Ground-state bootstrap of a Kerr oscillator and one linear mode with two-photon driving

Bosonic modes a and b have, with no cut-off on the number of quanta,
  H = a†²a² − 2a†a + (a†² + a²) + 4b†b − (a†b†a + a†ab).
Bound its lowest eigenvalue E₀ on both sides.

Bounds, including derived ones, are rounded outwards (lower ones down, upper ones up). Widths and growth factors come from the printed numbers, and keep two significant digits.

Means are taken in a ground state, averaged over a → −a and complex conjugation, so they are real. The equations of motion are
  [a, H] = 2a†a² − b†a − ab + 2a† − 2a
  [b, H] = −a†a + 4b
Stationarity, ⟨[O, H]⟩ = 0, gives
  O = b: −⟨a†a⟩ + 4⟨b⟩ = 0
  O = a²: 4⟨a†a³⟩ − 2⟨a²b⟩ − 2⟨b†a²⟩ − 2⟨a²⟩ + 4⟨a†a⟩ + 2 = 0
  O = b²: −2⟨a†ab⟩ + 8⟨b²⟩ = 0
  O = a†ab: −⟨a†²a²⟩ − 2⟨a²b⟩ + 2⟨b†a²⟩ + 4⟨a†ab⟩ − ⟨a†a⟩ = 0
No operator lowers the ground energy, so ⟨O†[H, O]⟩ ≥ 0:
  O = a: −2⟨a†²a²⟩ + 2⟨a†ab⟩ − 2⟨a²⟩ + 2⟨a†a⟩ ≥ 0
  O = a†: 2⟨a†²a²⟩ − 2⟨a†ab⟩ + 2⟨a²⟩ + 2⟨a†a⟩ − 2⟨b⟩ − 2 ≥ 0
  O = b: ⟨a†ab⟩ − 4⟨b†b⟩ ≥ 0
  O = b†: −⟨a†ab⟩ + 4⟨b†b⟩ + 4 ≥ 0
  O = a†a: −4⟨a²⟩ ≥ 0
  O = a†b: 2⟨a†²b†a²b⟩ + ⟨a†²a²b⟩ − 2⟨a†b†ab²⟩ + 2⟨b†a²b⟩ − 2⟨a†b†ab⟩ + 2⟨a†ab⟩ − 2⟨b†b²⟩ − 6⟨b†b⟩ ≥ 0

For a short certificate, H equals −6.3 + v†Gv, where the positive pivots of G's Gaussian elimination show that it is a sum of squares:
  v = (a², b, a†a, b†, a†², 1), G = [0.22676, 0.0203, −0.1563, 0.1222, 0, 0.9434; 0.0203, 3.92095, −0.8472, 0, −0.1222, −0.661; −0.1563, −0.8472, 0.7313, −0.1528, 0.1563, −1.44953; 0.1222, 0, −0.1528, 0.07905, −0.0203, 0.661; 0, −0.1222, 0.1563, −0.0203, 0.04194, −0.256; 0.9434, −0.661, −1.44953, 0.661, −0.256, 6.13707], pivots ≈ 0.23, 3.9, 0.45, 0.0019, 8.5×10⁻⁵, 0.013
So E₀ ≥ −6.3.

By themselves, squares O†O with O above weight 2 add nothing, since their leading terms can't cancel. They count in the rows that impose both ⟨O†O⟩ ≥ 0 and ⟨O†[H, O]⟩ ≥ 0. The weights are 1 for a and 2 for b. The table has the least and greatest ⟨H⟩ that the constraints allow, for all O up to a weight, from exactly checked semidefinite duals. The width between them is relative to 0.699, the best upper bound's gain over the best coherent state, whose energy is about −5.333.

constraints | free moments | lower | upper | width | seconds
squares only | 11 | −6.284 | none | — | 0.02
both, weight 2 | 8 | −6.272 | −1.634 | 6.6 | 0.05
both, weight 3 | 21 | −6.272 | −1.634 | 6.6 | 0.3
both, weight 4 | 32 | −6.0341 | −6.007 | 0.039 | 0.3
both, weight 5 | 58 | −6.03248 | −6.016 | 0.024 | 3
both, weight 6 | 80 | −6.032277438 | −6.032251 | 3.8×10⁻⁵ | 6
both, weight 7 | 123 | −6.032277438 | −6.032277407 | 4.4×10⁻⁸ | 61

A trial state with 30 oscillator states a mode gives E₀ ≤ −6.032277437. With constraints left out at weight 6, and a looser tolerance that alone can cost up to 7×10⁻⁹, each bound's distance from the opposite end of the best interval, [−6.032277438, −6.032277437], grows by the factor in brackets:

restriction | lower | upper
O above weight 2 only annihilates | −6.272 (×2.4×10⁸) | −1.634 (×1.7×10⁵)
O above weight 2 has at most one creation operator | −6.03249 (×2.1×10⁵) | −6.015 (×650)
⟨O†[H, O]⟩ ≥ 0 only to weight 5, stationarity kept | −6.0322793 (×1900) | −6.020 (×460)
⟨O†O⟩ only to weight 5 | −6.032277466 (×29) | −6.0295 (×110)

With ⟨H⟩ at most the trial state's energy, the constraints bound other means, beside uncertified values.

mean of | certified at weight 6 | an optimum with squares only
a†a | [2.94647, 2.94648] | 3.01
b†b | [0.56242, 0.56243] | 0.58
a†²a² | [7.43443, 7.43444] | 7.34
a†² + a² | [−5.12419, −5.12418] | −5.12
a†b†ab | [1.92989, 1.92990] | not fixed

The best coherent state, rounded to a = 1.6i and b = 0.7, gives E₀ ≤ −5.310. The ratio ⟨a†²a²⟩/⟨a†a⟩² is in [0.8563, 0.8564], so the number distribution is narrower than Poisson's. The covariance of a†a and b†b is positive, in [0.27270, 0.27275].